Error bounds on the quadrupole moment Θ_zz of xenon difluoride

Xenon difluoride, XeF₂, is linear, in the order F–Xe–F along z. It has F–Xe = 1.99 Å. Ĥ is the Coulomb Hamiltonian of 10 electrons (34 more are frozen) in 10 orbitals: 2πg⁴ 6σg² 3πu⁴ of Hartree–Fock (RHF) in def2-TZVP (whose core potential replaces a further 28 electrons, not counted in the labels), and the span of their 5 most occupied MP2 natural virtuals. Its rounded integrals define a finite-basis problem, not the continuum one. Energies are in mEh, with totals counted from E(RHF) = −527.071 Eh. The Fock levels are 2πg −633, 6σg −545, 3πu −510, 5σu 180, 3πg 746 and 4πu 1251. Percentages are uncertified weights of vectors in excitations i → a of the RHF determinant (only the largest are listed).

ψ is the lowest of 2584 ¹Ag states (in D₂h), and A is the quadrupole moment Θ_zz, ½Σq(3z² − r²) over all charges q, about the centre of nuclear charge (in ea₀²). Operators are projected on these states. Enclose ⟨A⟩ in ψ from the means E, a and standard deviations σ, Δ of Ĥ, A in trial states φ: configuration interaction truncated by excitation rank. A sharp floor under the second level may be used. Bounds are rounded outwards. Widths are taken from the printed bounds; other table entries, intermediate steps and diagnostics use unrounded values.

As an exception, ratios quoted in the text come from the printed numbers. Bounds on sin θ and the margin after ± are rounded up, and the worst-case cos θ down.

The one-electron matrix of A has the rounded eigenvalues −14 (×2), −13.12, −12.74 (×2), −6.4 (×2), −6.24, −2.66 (×2), and the nuclei and frozen electrons add 79.77. Filling the unrounded ones from either end with 5 pairs gives A₋ = −53.5 ≤ A ≤ A₊ = 31.1. Shell by shell, RHF gives 79.773 (nuclei and frozen electrons) − 4×13.350 (2πg) − 2×13.118 (6σg) − 4×2.755 (3πu) ≈ −10.9. The determinant's Δ² = 4×2.12² (2πg → 3πg) + 4×0.987² (3πu → 4πu) ≈ 4.68², and its σ² = 435² is 22% 2πg 6σg → 5σu 4πu, 18% 2πg 3πu → 3πg 4πu and 17% 2πg² → 4πu². The second ¹Ag level (91% 3πu² → 5σu²), rounded down, is β = 688. A verified Cholesky factorization of Ĥ − β plus a rank-one term proves that only ψ lies below it (this step needs the whole matrix, and is not timed below).

Write ψ = φ cos θ + χ sin θ, with χ ⊥ φ. Any admixture of levels above β adds to the spread of φ's energy, so (Temple, Eckart) tan θ ≤ σ/(β − E), which for CISD is 109.3/(688 + 75.2): at worst, sin θ = 0.1418 and cos θ = 0.9898. If B ⪰ 0 has mean b in φ, Cauchy–Schwarz gives ⟨B⟩ ≥ ⟨ψ|B|φ⟩²/b ≥ (b cos θ − Δ sin θ)²/b for a positive bracket (Weinhold). Here a = −10.67 and Δ = 4.662. For B = A + 53.5 the bracket is 42.83×0.9898 − 4.662×0.1418 = 41.73, so ⟨A⟩ ≥ −53.5 + 41.73²/42.83 ≈ −12.9. For B = 31.1 − A the bracket is 41.77×0.9898 − 4.662×0.1418 = 40.68, so ⟨A⟩ ≤ 31.1 − 40.68²/41.77 ≈ −8.5. Without Δ, the bound a ± (A₊ − A₋) sin θ = −10.67 ± 12.0 is 5.5 times as wide.

The same steps for each trial state, with the milliseconds taken to find it, give:
φ | dimension | ms | E | σ | a | Δ | sin θ ≤ | lower | upper
RHF | 1 | <0.1 | 0.0 | 435 | −10.89 | 4.68 | 0.535 | −27.2 | 5.2
CISD | 62 | 0.6 | −75.2 | 109 | −10.67 | 4.66 | 0.142 | −12.9 | −8.5
CISDT | 282 | 5 | −75.4 | 105 | −10.68 | 4.64 | 0.137 | −12.8 | −8.6
CISDTQ | 900 | 82 | −77.9 | 15.6 | −10.66 | 4.66 | 0.0204 | −10.87 | −10.45
CISDTQ5 | 1684 | 640 | −77.9 | 13.9 | −10.66 | 4.66 | 0.0182 | −10.85 | −10.47
CISDTQ56 | 2302 | 2000 | −78.0 | 1.26 | −10.660 | 4.66 | 0.00165 | −10.676 | −10.644

The RHF value, −10.8854, is first excluded by CISDTQ, and CISDTQ56 proves that correlation in this space raises ⟨A⟩ by 0.209 to 0.242 ea₀². ⟨A⟩ is negative, as CISD is the first to prove. The width at CISDTQ56 is 14% of 0.225, the distance from RHF's −10.885 to the uncertified true −10.660.

Diagonalization (uncertified) gives E₀ = −77.96 and ⟨A⟩ = −10.6598, and locates the slack. For some of the trial states, the table compares the bound on sin θ that an exact E₀ would allow with the true value, and then shows what the error χ is made of and how much it changes ⟨A⟩:
φ | E − E₀ | Eckart's √((E − E₀)/(β − E₀)) | true sin θ | χ | cosine of χ and (A − a)φ | linear term, sin 2θ ⟨χ, Aφ⟩ | ⟨A⟩ − a
CISD | 2.8 | 0.060 | 0.027 | 83% quadruples | 0.026 | 0.0066 | 0.012
CISDT | 2.5 | 0.058 | 0.026 | 92% quadruples | 0.060 | 0.014 | 0.019
CISDTQ | 0.038 | 0.0071 | 0.0025 | 72% 6-fold excitations | 0.0050 | 0.00012 | 0.00017
CISDTQ5 | 0.029 | 0.0062 | 0.0021 | 97% 6-fold excitations | 0.0079 | 0.00016 | 0.00019
CISDTQ56 | 0.00019 | 0.00050 | 0.00015 | 67% 8-fold excitations | 0.0012 | 1.6×10⁻⁶ | 1.8×10⁻⁶

At CISDT, the bound on sin θ is 5.3 times the truth: it allows for an error only 766 above E₀, while the root-mean-square excitation is 4130. For CISDT, (A − a)φ is 83% singles and χ mainly quadruples, and taking the two as parallel overstates the linear term 17-fold.

With CISDTQ56's sin θ ≤ 0.00165, other observables are bounded too:
observable | range | RHF | a | Δ | lower | upper
electron repulsion, Σ1/r_ij over pairs of the 10 active electrons (in Eh) | [12.45, 20.75] | 15.7185 | 15.5785 | 1.15 | 15.5746 | 15.5823
kinetic energy, ½Σp² over the 10 active electrons (in Eh) | [15.6, 51.5] | 26.422 | 26.521 | 4.96 | 26.504 | 26.538